The anatomy of a DQG certificate for HOSi⁻ with Si–O–H at 75°, (10e, 8o)

The model geometry is Cs, with these bond lengths in Å: Si–O 1.77; O–H 0.96. Angle: H–O–Si 104°. From there the angle Si–O–H is set to 75°. H is the Coulomb Hamiltonian of 10 electrons in the 8 natural orbitals of a ¹A′ CASSCF/cc-pVDZ solution, with 7 inner orbitals (6 a′, 1 a″) kept full. This finite model is defined by its integrals in double precision, and its lower bounds say nothing about the continuum.

Orbitals (Cs labels; main atomic weights; outer means beyond the valence shells):
1 (a′): on Si; Si 3p 44%, Si 3s 42%
2 (a′): on O; O 2s 78%, O 2p 13%
3 (a′): σ(O–H); O 2p 68%, H 1s 17%
4 (a′): σ(Si–O); O 2p 79%, Si 3p 12%
5 (a″): O 2pπ
6 (a″): partly outer O p
7 (a′): σ*(Si–O); Si 3p 32%, H 1s 17%, O 2p 15%, non-valence 28%
8 (a′): σ*(O–H); H 1s 36%, O 2p 17%, non-valence 25%

The determinant Φ with occupations |22222000⟩ lies at −364.2683 hartree. E is H's lowest singlet eigenvalue, in millihartree (mEh) from there, and −E will be called the correlation energy. Which spin and symmetry blocks of the D, Q and G conditions carry the lower bound, and which squares hold its slack?

Energy bounds are rounded outwards (lower ones down, upper ones up). The gaps and percentages that follow come from the printed numbers, except the channels' shares in Φ and Ψ, which are rounded to add up to 100%.

⟨H⟩ is linear in the one- and two-electron density matrices (the moments), so its minimum under conditions that every state obeys is a lower bound, here certified in interval arithmetic. The minimizing moments are called the optimum. With annihilators a, occupations n = a†a and their total N, ⟨B†B⟩ ≥ 0 for any linear combination B of monomials aa (D), a†a† (Q) or a†a (G). For aaa (T1) or a†aa (T2), the three-electron terms cancel in ⟨B†B + BB†⟩ ≥ 0. T2′ is ⟨B†B + CC†⟩ ≥ 0, where C is of type a†aa and B adds single annihilators to it. The moments are spin-invariant, and obey the sum rules ⟨X(N − 10)⟩ = ⟨XS_z⟩ = 0 for X = 1 or a†a. So the 10 electrons form 15 singlet and 30 triplet pairs, and the 6 holes 6 and 9. The singlet operators are P(p,q) = (a_p↑a_q↓ + a_q↑a_p↓)/√2, P(p,p) = a_p↑a_p↓ and C(p,q) = (a†_p↑a_q↑ + a†_p↓a_q↓)/√2, and the triplets are represented by R(p,q) = a_p↑a_q↑ and M(p,q) = a†_p↑a_q↓. Each condition thus splits into a singlet and a triplet channel, which are matrices with a row for each operator.

Full CI (616 ¹A′ functions) gives a state Ψ with the leading weights |22222000⟩ 0.961, |22211110⟩ 0.0083, |22112011⟩ 0.0065, |22121101⟩ 0.0064, |22220200⟩ 0.0056, |22022002⟩ 0.0047 and occupations 1.999, 1.999, 1.976, 1.974, 1.972, 0.029, 0.027, 0.026. Ψ proves E ≤ −103.851 and is numerically exact, so a lower bound's gap to that is its own slack. DQG gives E ≥ −108.11 in 1.0 s, a gap of 4.259 mEh, or 4.1% of the correlation energy.

The multipliers found write H − L = Σ w B†B, with L the bound and w ≥ 0 in mEh, up to the sum rules and the spin average. So in Φ the squares add up to −L = 108.11 mEh. These are the largest, with the leading terms of each normalized B (all such details are uncertified).
block | terms of B that annihilate Φ | its other terms | w | ⟨B†B⟩ in Φ | product
G singlet A′ | 0.62 C(3,8) + 0.53 C(4,7) + 0.47 C(5,6) + … | 0.18 C(1,1) + 0.13 C(6,5) + 0.13 C(7,4) + 0.12 C(8,3) − 0.07 C(2,2) + … | 1674 | 0.049 | 82.0
G triplet A′ | 0.57 M(3,8) + 0.52 M(4,7) + 0.46 M(5,6) + … | −0.06 M(8,3) − 0.06 M(7,4) − 0.06 M(6,5) − 0.01 M(8,2) + … | 940 | 0.011 | 10.3
Q singlet A′ | 0.95 P†(2,2) − 0.23 P†(1,2) + … | 0.03 P†(7,7) + 0.03 P†(6,6) + 0.02 P†(8,8) + … | 1814 | 0.0019 | 3.45
D singlet A′ | 0.63 P(8,8) + 0.56 P(7,7) + 0.52 P(6,6) + … | 0.05 P(3,3) + 0.05 P(5,5) + 0.05 P(4,4) + 0.03 P(2,2) + 0.02 P(1,1) + … | 315 | 0.0099 | 3.12
That is 91% of the sum.

In Ψ they add up to the gap, and the bound would be exact if every B annihilated Ψ. These are the largest there.
block | terms of B that annihilate Φ | its other terms | w | ⟨B†B⟩ in Ψ | product
G singlet A′ | 0.62 C(3,8) + 0.53 C(4,7) + 0.47 C(5,6) + … | 0.18 C(1,1) + 0.13 C(6,5) + 0.13 C(7,4) + 0.12 C(8,3) − 0.07 C(2,2) + … | 1674 | 0.00037 | 0.619
G singlet A′ | 0.47 C(4,8) + 0.45 C(3,7) − 0.42 C(3,8) + … | −0.11 C(3,3) + 0.07 C(1,1) + 0.02 C(4,4) + 0.02 C(5,5) + 0.02 C(6,5) + … | 736 | 0.00048 | 0.353
G triplet A′ | 0.89 M(2,2) − 0.20 M(3,3) − 0.19 M(8,8) + … | 0.01 M(6,5) + … | 1275 | 0.00017 | 0.217
Q triplet A′ | 0.42 R†(5,6) + 0.40 R†(3,7) + 0.40 R†(1,8) + … | none above 0.01 | 534 | 0.00040 | 0.214
That is 33% of the sum.

Each channel's share of those two sums, over all its squares before rounding, and the bound without it:
channel | rows | in Φ | in Ψ | E ≥ without it | factor on the gap
D singlet | 36 | 3% | 2% | −110.23 | ×1.50
D triplet | 28 | < 1% | < 1% | −108.11 | ×1.00
Q singlet | 36 | 7% | 14% | −119.20 | ×3.60
Q triplet | 28 | < 1% | 10% | −110.12 | ×1.47
G singlet | 64 | 78% | 60% | −621 | ×121
G triplet | 64 | 12% | 14% | −114.95 | ×2.61

Without the G singlet, the optimum violates G, for example on orbitals 4 [σ(Si–O)], 5 [O 2pπ], 6 [partly outer O p] and 7 [σ*(Si–O)]. Take B₁ = a†₆↑a₅↑, B₂ = a†₄↑a₇↑ and B₃ = a†₄↓a₇↓.
rounded mean of | Ψ | optimum
B₁†B₁ = n₅↑(1−n₆↑) = n₅↑ − n₅↑n₆↑ | 0.985 | 0.905
B₂†B₂ = (1−n₄↑)n₇↑ = n₇↑ − n₄↑n₇↑ | 0.012 | 0.094
B₃†B₃ = (1−n₄↓)n₇↓ = n₇↓ − n₄↓n₇↓ | 0.012 | 0.094
B₁†B₂ = a†₅↑a₆↑a†₄↑a₇↑ = −a†₄↑a†₅↑a₇↑a₆↑ | −0.038 | −0.291
B₁†B₃ = a†₅↑a₆↑a†₄↓a₇↓ = −a†₄↓a†₅↑a₇↓a₆↑ | −0.052 | −0.291
B₂†B₃ = a†₇↑a₄↑a†₄↓a₇↓ = −a†₄↓a†₇↑a₇↓a₄↑ | 0.007 | 0.000
For B = B₁ + 2B₂ + 2B₃, the last column gives ⟨B†B⟩ = 0.905 + 4×0.094 + 4×0.094 − 4×0.291 − 4×0.291 + 8×0.000 = −0.671, against 0.777 in Ψ.

Without the Q singlet, the optimum violates Q, for example on orbitals 4 [σ(Si–O)] and 7 [σ*(Si–O)]. Take B₁ = a†₇↑a†₇↓ and B₂ = a†₄↑a†₄↓.
rounded mean of | Ψ | optimum
B₁†B₁ = (1−n₇↑)(1−n₇↓) = 1 − n₇↑ − n₇↓ + n₇↑n₇↓ | 0.979 | 0.978
B₂†B₂ = (1−n₄↑)(1−n₄↓) = 1 − n₄↑ − n₄↓ + n₄↑n₄↓ | 0.005 | 0.003
B₁†B₂ = a₇↓a₇↑a†₄↑a†₄↓ = a†₄↑a†₄↓a₇↓a₇↑ | −0.070 | −0.085
For B = B₁ + 8B₂, the last column gives ⟨B†B⟩ = 0.978 + 64×0.003 − 16×0.085 = −0.190, against 0.179 in Ψ.

Without the G triplet, the optimum violates G, for example on orbital 2 [on O]. For B = a†₂↑a₂↓, B†B = (1−n₂↑)n₂↓ = n₂↓ − n₂↑n₂↓ has the mean 0.0001 in Ψ, but −0.0008 in that optimum.

Without the D singlet, the optimum violates D, for example on orbitals 5 [O 2pπ], 6 [partly outer O p] and 7 [σ*(Si–O)]. Take B₁ = a₅↓a₅↑, B₂ = a₆↓a₆↑ and B₃ = a₇↓a₇↑.
rounded mean of | Ψ | optimum
B₁†B₁ = n₅↑n₅↓ | 0.9782 | 0.9783
B₂†B₂ = n₆↑n₆↓ | 0.0065 | 0.0063
B₃†B₃ = n₇↑n₇↓ | 0.0056 | 0.0053
B₁†B₂ = a†₅↑a†₅↓a₆↓a₆↑ | −0.0764 | −0.0831
B₁†B₃ = a†₅↑a†₅↓a₇↓a₇↑ | −0.0089 | −0.0189
B₂†B₃ = a†₆↑a†₆↓a₇↓a₇↑ | 0.0015 | −0.0021
For B = B₁ + 8B₂ + 4B₃, the last column gives ⟨B†B⟩ = 0.9783 + 64×0.0063 + 16×0.0053 − 16×0.0831 − 8×0.0189 − 64×0.0021 = −0.1489, against 0.2862 in Ψ.

Without the Q triplet, the optimum violates Q, for example on orbitals 1 [on Si], 2 [on O], 5 [O 2pπ] and 6 [partly outer O p]. Take B₁ = a†₅↑a†₆↑ and B₂ = a†₁↑a†₂↑.
rounded mean of | Ψ | optimum
B₁†B₁ = (1−n₅↑)(1−n₆↑) = 1 − n₅↑ − n₆↑ + n₅↑n₆↑ | 0.0006 | 0.0000
B₂†B₂ = (1−n₁↑)(1−n₂↑) = 1 − n₁↑ − n₂↑ + n₁↑n₂↑ | 0.0000 | 0.0000
B₁†B₂ = a₆↑a₅↑a†₁↑a†₂↑ = a†₁↑a†₂↑a₆↑a₅↑ | 0.0000 | −0.0012
In the last column B₁ has a mean square of about zero, which by Cauchy–Schwarz leaves no room for such a cross term. For B = B₁ + B₂, ⟨B†B⟩ = 0.0000 + 0.0000 − 2×0.0012 = −0.0024, against 0.0006 in Ψ.

Dropping a single symmetry block of G gives these lower bounds, and factors on the gap.
symmetry | rows | singlet | triplet
A′ | 40 | −621 (×121) | −114.92 (×2.60)
A″ | 24 | −113.07 (×2.16) | −108.14 (×1.01)

Adding three-index channels to DQG, one at a time:
added | rows | E ≥ | gap closed | seconds
T1 doublet | 168 | −107.02 | 26% | 1.8
T1 quartet | 56 | −108.09 | 0.5% | 1.0
T2′ doublet | 520 | −104.172 | 92% | 7.0
T2′ quartet | 224 | −106.20 | 45% | 1.6
all four | 968 | −104.172 | 92% | 10